A Delsarte–Yudin test of 20 mutually unbiased bases in dimension 19 as a ground state of 1/r³ on ℂP¹⁸

N = 380 pure states of a system with 19 levels act as classical particles. Unit vectors x and y have the distance r = √(1 − |⟨x,y⟩|²). The energy E sums 1/r³ over all 72010 pairs, and E₀ is its minimum. The candidate is all 20 mutually unbiased bases that are known to exist here.

Bounds are rounded outwards (lower ones down, upper ones up).

A vector is orthogonal to the 18 others of its basis, and has squared overlap 1/19 with the 361 in other bases.

With t = |⟨x,y⟩|², a pair has f(t) = 1/(1 − t)^(3/2). The zonal polynomials of ℂP¹⁸ are P₁ = (19t − 1)/18, P₂ = (210t² − 40t + 1)/171, P₃ = (1771t³ − 693t² + 63t − 1)/1140, … Decimals are calculated from unrounded values, and then rounded.
t | partners n | f | P₁ | P₂ | P₃
0 | 18 | 1 | −1/18 | 1/171 | −1/1140
1/19 | 361 | 1.084480241 | 0 | −21/6859 | 374/651605
So E/N = ½ Σ n f = 204.7486835. The candidate's structure factors S_k = 1 + Σ n P_k are S₁ = 0, S₂ = 0, S₃ = 4301/3610, so it's a 2-design. Any configuration's S_k are sums of squares, and for h = Σ c_k P_k,
2E/N = 380c₀ − h(1) + Σ n (f − h) + Σ_(k≥1) c_k S_k.
A bound needs h ≤ f and c₁, c₂, … ≥ 0.

Equality needs h to touch f at each of the candidate's values of t, tangentially except at 0. That takes degree 2, which the design's strength covers. The divided differences of f at 0, 1/19, 1/19 are
order 0: 1, 1.084480241, 1.084480241
order 1: 1.605124584, 1.717093715
order 2: 2.127413495
Newton's products expand as
t = 1/19 + (18/19) P₁
t(t − 1/19) = 9/3610 + (330/2527) P₁ + (57/70) P₂
So h = 1.089784042 + 1.798462488 P₁ + 1.732322418 P₂. The slack f − h = t(t − 1/19)² f⁽³⁾(ξ)/6 is nonnegative, like every derivative of f.

Hence E₀/N ≥ (380c₀ − h(1))/2 ≈ (380 × 1.089784042 − 4.620568948)/2. Both slack sums vanish exactly on the candidate, so it is a ground state, and 204.74868 ≤ E₀/N ≤ 204.74869. Newton's products have no negative coefficient on P₁, P₂, …, so the proof works for every f with nonnegative derivatives: the candidate is universally optimal in Cohn and Kumar's sense.

Lower degrees give 204.698 (degree 1, contacts at 0.05).